A particle in a polyiamond of 24 triangles

·· ·· ·· ▲A ·· ·· ·· ··
▲B ▼C ▲D ▼E ▲F ▼G ▲H ··
▼I ▲J ▼K ▲L ▼M ▲N ▼O ▲P
▲Q ▼R ▲S ▼T ▲U ▼V ▲W ▼X

These equilateral triangles of side 1 are joined along their common edges. Bound the lowest eigenvalue λ₁ of the continuum −∇² with hard walls. How fast do the bounds converge?

Bounds are rounded outwards (lower ones down, upper ones up), and the tabulated levels μ are rounded down. Gaps and errors come from the printed numbers.

The area is 6√3, so Faber–Krahn gives λ₁ ≥ 1.748. Along the three lattice directions, chord lengths ℓ are at most (4, 4, 4) in E; (4, 4, 3) in D, F, J, K, M, N, R and V; (4, 3, 3) in G, H, L, O, S, T and U. Each chord costs at least π²/ℓ², |∇ψ|² is 2/3 of the three squared derivatives' sum, and no triangle, listed or not, has a smaller Σ1/ℓ² than the first, so λ₁ ≥ (2π²/3)(1/16 + 1/16 + 1/16) ≥ 1.233.

Crouzeix–Raviart functions are linear on each triangle and match only at edge midpoints. Their lowest level μ obeys μu = 16u − 4s, where s sums u over the other edges of an edge's two triangles. By Collatz–Wielandt, the largest s/u for any positive u on the 29 inner edges bounds μ from below:

edge | u | s | s/u ≤
AE | 39 | 66 + 69 = 135 | 3.462
BC | 18 | 17 + 46 = 63 | 3.500
BI | 17 | 18 + 40 = 58 | 3.412
CD | 46 | 18 + 66 + 79 = 163 | 3.544
DE | 66 | 39 + 46 + 79 + 69 = 233 | 3.531
DK | 79 | 46 + 66 + 74 + 94 = 280 | 3.545
EF | 69 | 39 + 66 + 51 + 87 = 243 | 3.522
FG | 51 | 69 + 87 + 24 = 180 | 3.530
FM | 87 | 69 + 51 + 99 + 88 = 307 | 3.529
GH | 24 | 51 + 33 = 84 | 3.500
HO | 33 | 24 + 61 + 31 = 116 | 3.516
IJ | 40 | 17 + 74 + 49 = 140 | 3.500
JK | 74 | 79 + 40 + 49 + 94 = 262 | 3.541
JR | 49 | 40 + 74 + 24 + 34 = 172 | 3.511
KL | 94 | 79 + 74 + 99 + 81 = 333 | 3.543
LM | 99 | 87 + 94 + 81 + 88 = 350 | 3.536
LT | 81 | 94 + 99 + 46 + 48 = 287 | 3.544
MN | 88 | 87 + 99 + 61 + 64 = 311 | 3.535
NO | 61 | 33 + 88 + 64 + 31 = 216 | 3.541
NV | 64 | 88 + 61 + 42 + 34 = 225 | 3.516
OP | 31 | 33 + 61 + 13 = 107 | 3.452
PX | 13 | 31 + 14 = 45 | 3.462
QR | 24 | 49 + 34 = 83 | 3.459
RS | 34 | 49 + 24 + 46 = 119 | 3.500
ST | 46 | 81 + 34 + 48 = 163 | 3.544
TU | 48 | 81 + 46 + 42 = 169 | 3.521
UV | 42 | 64 + 48 + 34 = 146 | 3.477
VW | 34 | 64 + 42 + 14 = 120 | 3.530
WX | 14 | 13 + 34 = 47 | 3.358

So μ ≥ 16 − 4×280/79 = 144/79, from DK. Liu's bound 1/λ₁ ≤ 1/μ + (0.1893h)² allows for what such functions miss on triangles of side h. With h = 1 it gives λ₁ ≥ 1.711. From above, take a continuous piecewise linear ψ with these values on the lattice with h = 1/2, where dots lie on the wall:

                 ·
               ·   ·
     ·   ·   ·   4   ·   ·   ·
   ·   4   8  11  11   9   6   ·
 ·   4  10  15  18  17  13   7   ·
   ·   7  14  19  20  18  13   6   ·
     ·   8  14  17  17  14   9   4   ·
   ·   3   7   9  10   9   7   4   ·
 ·   ·   ·   ·   ·   ·   ·   ·   ·

With Σψ² = 4678 and Σψψ′ = 12238 over neighbouring pairs, λ₁ ≤ 32(14034 − 12238)/(14034 + 12238) ≤ 2.188. On finer meshes, the same two methods give:

h | edges | μ | lower | upper | gap/upper | time
1/2 | 130 | 2.01445 | 1.9787 | 2.1813 | 9.3% | 10 ms
1/4 | 548 | 2.055187 | 2.04577 | 2.10548 | 2.8% | 20 ms
1/8 | 2248 | 2.06830 | 2.06590 | 2.08388 | 0.86% | 60 ms
1/16 | 9104 | 2.0725632 | 2.071962 | 2.077507 | 0.27% | 0.6 s (also bounding λ₂ to λ₅)

Given λ₂ ≥ 4.14 from the last mesh, Lehmann–Goerisch with 1713 quartic functions narrows this to 2.074678 ≤ λ₁ ≤ 2.074693.

Against λ₁ ≈ 2.074686, halving h divides the lower bound's error by 3.32, 3.29 and 3.23 in turn, and the upper bound's by 3.46, 3.35 and 3.26. The widest corners are 240°, where ψ grows as r^(3/4), so the factor should tend to 2^(3/2) = 2.83 rather than 4.